Order of two Bloch levels at Γ in a base-centred orthorhombic lattice with space group C222₁

A particle in the infinite continuum has H = −∇² + V, with

V = 0.5 C₁ − 0.5 C₂ + 0.3 C₃
C₁ = cos x cos y
C₂ = sin x cos y cos z
C₃ = sin 2y sin z

The coordinates are the phases bᵢ·r of the conventional cell's reciprocal basis, so ∇² = ∂x² + 0.75∂y² + 1.25∂z², with energies in units of ħ²b₁²/2m. Reciprocal vectors G = (h, j, l) have integer entries with h + j even, and |G|² = h² + 0.75j² + 1.25l².

At Bloch vector k = (0, 0, 0), sector A is odd under (x, y, z) → (−x, −y, z + π) and (−x, y, −z + π). Sector B is even under (−x, y, −z + π), and odd under (−x, −y, z + π). Bound their lowest levels, E_A and E_B, and Δ = E_B − E_A.

Bounds are rounded outwards (lower ones down, upper ones up), and each term in a sum's upper bound is rounded up. Percentages, and bounds on Δ for this V, come from the printed numbers.

Term by term V ≥ −(0.5×1 + 0.5×1 + 0.3×1) = −1.3, and subdividing the cell proves V ≥ v = −0.719.

Sector A has symmetrized waves of kinetic energy 1.25, 1.75, 3, …, of which five are needed.

function | kinetic energy t | mean square
f₁ = cos z | 1.25 | 1/2
f₂ = sin x cos y | 1.75 | 1/4
f₃ = cos x cos y cos z | 3 | 1/8
f₄ = sin x cos y cos 2z | 6.75 | 1/8
f₅ = sin 2y sin 2z | 8 | 1/4

C₁f₁ = f₃
C₂f₁ = (1/2) f₂ + (1/2) f₄
C₃f₁ = (1/2) f₅
Vf₁ = −0.25 f₂ + 0.5 f₃ − 0.25 f₄ + 0.15 f₅

So f₁ has energy θ = 1.25, and squared couplings (after normalization) w₂ = 0.25²/2 = 0.03125, w₃ = 0.5²/4 = 0.0625, w₄ = 0.25²/4 = 0.015625 and w₅ = 0.15²/2 = 0.01125. Orthogonal to f₁, H ≥ t + v ≥ 1.75 − 0.719 = 1.031. By the Schur complement, any E below 1.031 with Σ w/(t + v − E) ≤ θ − E is a lower bound. At E = 0.91 the sum is 0.03125/0.121 + 0.0625/1.371 + 0.015625/5.121 + 0.01125/6.371 ≤ 0.259 + 0.046 + 0.004 + 0.002 = 0.311, and θ − E = 0.34, so E_A ≥ 0.91. Temple's inequality gives nothing from f₁, since 1.031, the bound on the sector's second level, doesn't exceed θ. V averages 0 in f₂, so f₁ + u f₂ has energy (1.25 − 0.25 u + 0.875 u²)/(1 + 0.5 u²), and u = 0.45 gives E_A ≤ 1.20.

Sector B starts at t = 1.25, 1.75, 3, …, of which five are needed.

function | t | mean square
g₁ = sin z | 1.25 | 1/2
g₂ = cos x cos y sin z | 3 | 1/8
g₃ = sin 2y | 3 | 1/2
g₄ = sin x cos y sin 2z | 6.75 | 1/8
g₅ = sin 2y cos 2z | 8 | 1/4

C₁g₁ = g₂
C₂g₁ = (1/2) g₄
C₃g₁ = (1/2) g₃ − (1/2) g₅
Vg₁ = 0.5 g₂ + 0.15 g₃ − 0.25 g₄ − 0.15 g₅

Here θ = 1.25, and w₂ = 0.5²/4 = 0.0625, w₃ = 0.15² = 0.0225, w₄ = 0.25²/4 = 0.015625 and w₅ = 0.15²/2 = 0.01125. E must stay below 1.75 − 0.719 = 1.031. At E = 1.03 the sum is 0.085/1.251 + 0.015625/5.001 + 0.01125/6.251 ≤ 0.068 + 0.004 + 0.002 = 0.074, and θ − E = 0.22, so E_B ≥ 1.03. Temple fails, as 1.031 ≤ θ. V averages 0 in g₂, so g₁ + u g₂ has energy (1.25 + 0.25 u + 0.75 u²)/(1 + 0.25 u²), and u = −0.28 gives E_B ≤ 1.22.

So far −0.17 ≤ Δ ≤ 0.31, which leaves the order open. Now let P project on a sector's n functions of least kinetic energy, listed above or not. Ritz's upper bound ignores the rest. Schur's lower bound keeps the couplings to them, but lowers V to −0.719 among them. Aronszajn's lowers W = V + 0.719 ≥ 0 to WP(PWP)⁻¹PW, and also bounds the second level, which Temple's inequality needs.

sector | n | Ritz (upper) | Schur | Aronszajn | Temple | (upper − best lower)/splitting | time
A | 1 | 1.25 | 0.91 | 0.95 | −1.15 | 727% | 8 ms
A | 4 | 1.1623 | 1.1533 | 1.1537 | 1.1019 | 21% | 7 ms
A | 9 | 1.1569 | 1.1545 | 1.1545 | 1.1333 | 5.8% | 9 ms
A | 20 | 1.154769 | 1.154738 | 1.154738 | 1.154233 | 0.075% | 9 ms
A | 46 | 1.15474004 | 1.15473994 | 1.15473994 | 1.15473702 | 0.00024% | 16 ms
B | 1 | 1.25 | 1.03 | 1.03 | no bound | 533% | 15 ms
B | 5 | 1.2011 | 1.1953 | 1.1954 | 1.1438 | 14% | 8 ms
B | 11 | 1.1978 | 1.1958 | 1.1958 | 1.1745 | 4.8% | 15 ms
B | 26 | 1.196019 | 1.196006 | 1.196006 | 1.195737 | 0.032% | 14 ms
B | 58 | 1.19600721 | 1.19600713 | 1.19600713 | 1.19600441 | 0.00019% | 33 ms

Hence 0.04126709 ≤ Δ ≤ 0.04126727, and A is lower. Among all the levels at this k (uncertified), E_A is band 2 and E_B is band 3.

First-order perturbation theory gives Δ = 0, missing the splitting. Second order gives 1.25 − 0.03125/0.5 − 0.0625/1.75 − 0.015625/5.5 − 0.01125/6.75 ≈ 1.14728 for A, which is provably too low, by about 18% of |Δ|. For B it gives 1.25 − 0.085/1.75 − 0.015625/5.5 − 0.01125/6.75 ≈ 1.19692, which is provably too high, by about 2.2% of |Δ|.

With λV in place of V, the two unrounded second-order sums predict Δ ≈ 0.04964 λ².

λ | predicted | certified Δ
−1 | 0.0496 | [0.0412, 0.0413]
0.25 | 0.00310 | [0.00306, 0.00307]
0.5 | 0.0124 | [0.0118, 0.0119]
1 | 0.0496 | [0.0412, 0.0413]
2 | 0.199 | [0.109, 0.110]
4 | 0.794 | [0.185, 0.186]